A local average in the two-species Widom–Rowlinson gas on the hyperoctagon lattice

The infinite hyperoctagon lattice has sites A, B, C and D in each cell (x,y,z). The bonds are A–B, A–C(1,0,0), A–D(0,0,−1), B–C, B–D, C–D(0,1,0) and their translates, where a bare letter means cell 0. Each site is empty (0, with n = 0) or holds a particle a or b (n = 1). cᵢⱼ is 1 for two particles of different species and otherwise 0. The Boltzmann weight has a factor (1 − cᵢⱼ) for each bond. Bound ⟨nᵢ⟩ on site B, averaged over the lattice's symmetries, in any periodic Gibbs state.

Bounds are rounded outwards (lower ones down, upper ones up), and the gaps between them come from the printed numbers.

Averaging over lattice symmetries and permuting the species keeps a state Gibbs. In a Gibbs state any finite set of free sites has Boltzmann probabilities given its boundary (the Dobrushin–Lanford–Ruelle equations), but the boundary's distribution is unknown. So any quantity's average lies between its least and greatest conditional mean, and terms that average to zero by symmetry may be added to it first. The tables give these conditional means, with one boundary state for each distinct row of means, and in each ⟨X⟩ is the wanted average. Boundary states that break an exclusion, or leave the free sites no allowed state, cannot occur and are left out.

Let site 0 = A be free, with the boundary 1 = B, 2 = C(1,0,0), 3 = D(0,0,−1). Take X = n₀ and Y = (n₁ + n₂ + n₃)/3. By symmetry ⟨X⟩ = ⟨Y⟩.
boundary | odds 0:a:b | X | Y | X − (1/2)(X − Y) | X − (1/7)(X − Y)
000 | 1:1:1 | 2/3 | 0 | 1/3 | 4/7
00a | 1:1:0 | 1/2 | 1/3 | 0.417 | 0.476
0aa | 1:1:0 | 1/2 | 2/3 | 0.583 | 0.524
0ab | 1:0:0 | 0 | 2/3 | 1/3 | 0.095
aaa | 1:1:0 | 1/2 | 1 | 0.750 | 4/7
aab | 1:0:0 | 0 | 1 | 0.500 | 0.143
X − (1/2)(X − Y) is least at 000 and 0ab, so ⟨X⟩ ≥ 1/3. X − (1/7)(X − Y) is greatest at 000 and aaa, so ⟨X⟩ ≤ 4/7.

Let sites 0 = A and 1 = B be free, with the boundary 2 = C(1,0,0), 3 = D(0,0,−1), 4 = C, 5 = D. Take X = (n₀ + n₁)/2, Y = (n₂ + n₃ + n₄ + n₅)/4, V = (n₀n₄ + n₀n₅ + n₁n₂ + n₁n₃)/4 and W = (n₂n₃ + n₄n₅)/2. By symmetry ⟨X⟩ = ⟨Y⟩ and ⟨V⟩ = ⟨W⟩.
boundary | odds 00:0a:0b:a0:aa:b0:bb | X | Y | V | W | X − (1/3)(X − Y) − (1/18)(V − W) | X − (1/10)(X − Y) + (1/15)(V − W)
0000 | 1:1:1:1:1:1:1 | 4/7 | 0 | 0 | 0 | 0.381 | 0.514
000a | 1:1:0:1:1:1:0 | 1/2 | 1/4 | 3/20 | 0 | 0.408 | 0.485
00aa | 1:1:0:1:1:1:0 | 1/2 | 1/2 | 3/10 | 1/2 | 0.511 | 0.487
00ab | 1:0:0:1:0:1:0 | 1/3 | 1/2 | 1/3 | 1/2 | 0.398 | 0.339
0a0a | 1:1:0:1:1:0:0 | 1/2 | 1/2 | 1/4 | 0 | 0.486 | 31/60
0a0b | 1:0:1:1:0:0:0 | 1/3 | 1/2 | 1/6 | 0 | 41/108 | 0.361
0aaa | 1:1:0:1:1:0:0 | 1/2 | 3/4 | 3/8 | 1/2 | 0.590 | 31/60
0aab | 1:0:0:1:0:0:0 | 1/4 | 3/4 | 1/4 | 1/2 | 0.431 | 0.283
0abb | 1:0:1:1:0:0:0 | 1/3 | 3/4 | 1/4 | 1/2 | 0.486 | 0.358
aaaa | 1:1:0:1:1:0:0 | 1/2 | 1 | 1/2 | 1 | 0.694 | 31/60
aaab | 1:0:0:1:0:0:0 | 1/4 | 1 | 1/4 | 1 | 0.542 | 0.275
aabb | 1:0:1:1:0:0:0 | 1/3 | 1 | 1/3 | 1 | 0.593 | 0.356
abab | 1:0:0:0:0:0:0 | 0 | 1 | 0 | 1 | 0.389 | 0.033
X − (1/3)(X − Y) − (1/18)(V − W) is least at 0a0b, so ⟨X⟩ ≥ 41/108. X − (1/10)(X − Y) + (1/15)(V − W) is greatest at 0a0a, 0aaa and aaaa, so ⟨X⟩ ≤ 31/60.

Using every such identity gives a linear program for the boundary states' probabilities. Each row below adds one set of free sites, which replaces any that it contains. Gaps are relative to |⟨nᵢ⟩|, which is 0.447 at the Monte Carlo estimate.
region added | unknowns | ⟨nᵢ⟩ ≥ | ⟨nᵢ⟩ ≤ | gap | time
each single site | 6 | 0.333 | 0.572 | 53% | 0.01 s
A, B | 17 | 0.380 | 0.517 | 31% | <0.01 s
A, B, C | 70 | 0.423 | 0.491 | 15% | 0.02 s
A, B, C, D | 76 | 0.426 | 0.491 | 15% | 0.03 s
A, B, A(1,0,0), B(1,0,0), C(1,0,0) | 650 | 0.426 | 0.477 | 11% | 1 s

In row 4, the range is [0.372, 0.667] from one region and its own symmetries alone, [0.421, 0.498] with identities between single sites and [0.426, 0.491] with those between pairs. With an added weight w^(nᵢ) for each site, row 4 gives [0.399, 0.444] at w = 4/5, [0.410, 0.462] at w = 7/8, [0.442, 0.520] at w = 8/7 and [0.453, 0.540] at w = 5/4.